He⁺ in a spherical cavity with a screening cloud: Temple and Lehmann bounds

In atomic units, H = −½∇² − 2/r + 0.5 − (1/54)r² acts in the 3D continuum region r < 3, with ψ = 0 at r = 3. The terms after the first two are the potential of a uniform cloud of charge −1 that fills the ball. Enclose E, the lowest level with ℓ = 1. Levels are counted within that sector.

Bounds, including intermediate ones, are rounded outwards (lower ones down, upper ones up). Gaps and percentages come from the printed numbers.

If E < ρ ≤ E₂, the second level, then (H − E)(H − ρ) ≥ 0. That gives Temple's E ≥ ⟨H⟩ − variance/(ρ − ⟨H⟩) whenever ⟨H⟩ < ρ. The terms 0.5 − (1/54)r² are at least 1/3. Removing the wall at r = 3 lowers every level, to the Coulomb level n = 1 + 2 = 3, so E₂ ≥ −2²/(2·3²) + 1/3 ≥ 0.1111. A share 0.39 of the kinetic energy holds −2/r above its level n = 2, −0.5/0.39. The other 0.61 sees the empty cavity, whose second level exceeds 3.315, so E₂ ≥ 0.61·3.315 − 0.5/0.39 + 1/3 ≥ 1.073. The tangent 2/r ≤ (27/32)/r² + 32/27 turns the empty cavity's Bessel order 3/2 into 3/4. That function's second positive zero exceeds 6.652, so E₂ ≥ 6.652²/18 − 32/27 + 1/3 ≥ 1.606. Rounding down, take ρ = 1.6.

Put r = 3x and write the radial function as r f(x). On 0 < x < 1,
  Hf = [−x f″ − 4f′ − (12 − 9x + 3x³)f]/(18x).
The measure is x⁴ dx, and f needs f(1) = 0. The first three basis functions are
  f₁ = 1 − x,  Hf₁ = −(4/9)/x + 7/6 − ½x − (1/6)x² + (1/6)x³
  f₂ = x − x²,  Hf₂ = −(2/9)/x − 1/9 + (7/6)x − ½x² − (1/6)x³ + (1/6)x⁴
  f₃ = x² − x³,  Hf₃ = −5/9 + (1/3)x + (7/6)x² − ½x³ − (1/6)x⁴ + (1/6)x⁵
i, j | ⟨fᵢ, fⱼ⟩ | ⟨fᵢ, Hfⱼ⟩ | ⟨Hfᵢ, Hfⱼ⟩
1, 1 | 1/105 | 31/7560 | 5927/748440
1, 2 | 1/168 | 1/280 | 29353/2993760
2, 2 | 1/252 | 97/27720 | 1019/80080
1, 3 | 1/252 | 247/83160 | 206719/19459440
2, 3 | 1/360 | 173/55440 | 186061/12972960
3, 3 | 1/495 | 317/108108 | 81743/4864860

Alone, f₁ has ⟨H⟩ = 31/72 ≈ 0.431 and variance 0.6461. Subtracting 0.6461/1.169 ≈ 0.553 gives E ≥ −0.122.
The 2×2 secular equation 495ε² − 1484ε + 334 = 0 has roots 0.24511 and 2.7529 (rounded up), so E ≤ 0.24511. Lehmann's vector, which maximizes the Temple bound, is near
  f = 3f₁ − 2f₂ = 3 − 5x + 2x²,
  Hf = −(8/9)/x + 67/18 − (23/6)x + ½x² + (5/6)x³ − (1/3)x⁴,
with ⟨H⟩ = 223/836 ≈ 0.2667 and variance 0.07854. Subtracting 0.07854/1.333 ≈ 0.0589 gives E ≥ 0.2078.
The 3×3 secular equation 75504ε³ − 702196ε² + 1273976ε − 256239 = 0 has roots 0.22944, 2.1318 and 6.9390 (rounded up), so E ≤ 0.22944. Lehmann's vector is near
  f = 11f₁ − 15f₂ + 6f₃ = 11 − 26x + 21x² − 6x³,
  Hf = −(14/9)/x + 67/6 − 21x + (38/3)x² + (4/3)x³ − (7/2)x⁴ + x⁵,
with ⟨H⟩ = 2209/9594 ≈ 0.230248 and variance 0.010513. Subtracting 0.010513/1.3698 ≈ 0.007675 gives E ≥ 0.22257.

More polynomials close the gap, which is given relative to Δ = E₂ − E ≈ 1.90:
functions | Ritz upper | Temple with Ritz's vector | Lehmann lower | gap/Δ | seconds
1 | 0.44 | −0.13 | −0.13 | 0.30 | 0.002
2 | 0.246 | 0.157 | 0.208 | 0.020 | 0.002
3 | 0.2295 | 0.2187 | 0.2231 | 0.0034 | 0.003
4 | 0.22857 | 0.22803 | 0.22826 | 1.6e-4 | 0.006
6 | 0.228543689 | 0.228543573 | 0.228543633 | 2.9e-8 | 0.008

The lower bound that each floor gives, with three functions (the last is min Hψ/ψ for a polynomial with one node):
floor | ρ | Lehmann
free atom | 0.1111 | no bound
shared kinetic energy | 1.073 | 0.21897
inverse-square tangent | 1.606 | 0.22320
local energy | 2.12 | 0.22505
At ρ = 1.6, raising the lower bound from 0.2231 to 0.228543633 closes 85% of the 3-function gap.

The sector's lowest level of H + g/r is concave in g, with slope ⟨1/r⟩. Local-energy bounds put it above 0.30175 at g = 0.1, above 0.15438 at g = −0.1 and below 0.22855 at g = 0. The two chords give 0.7320 ≤ ⟨1/r⟩ ≤ 0.7417.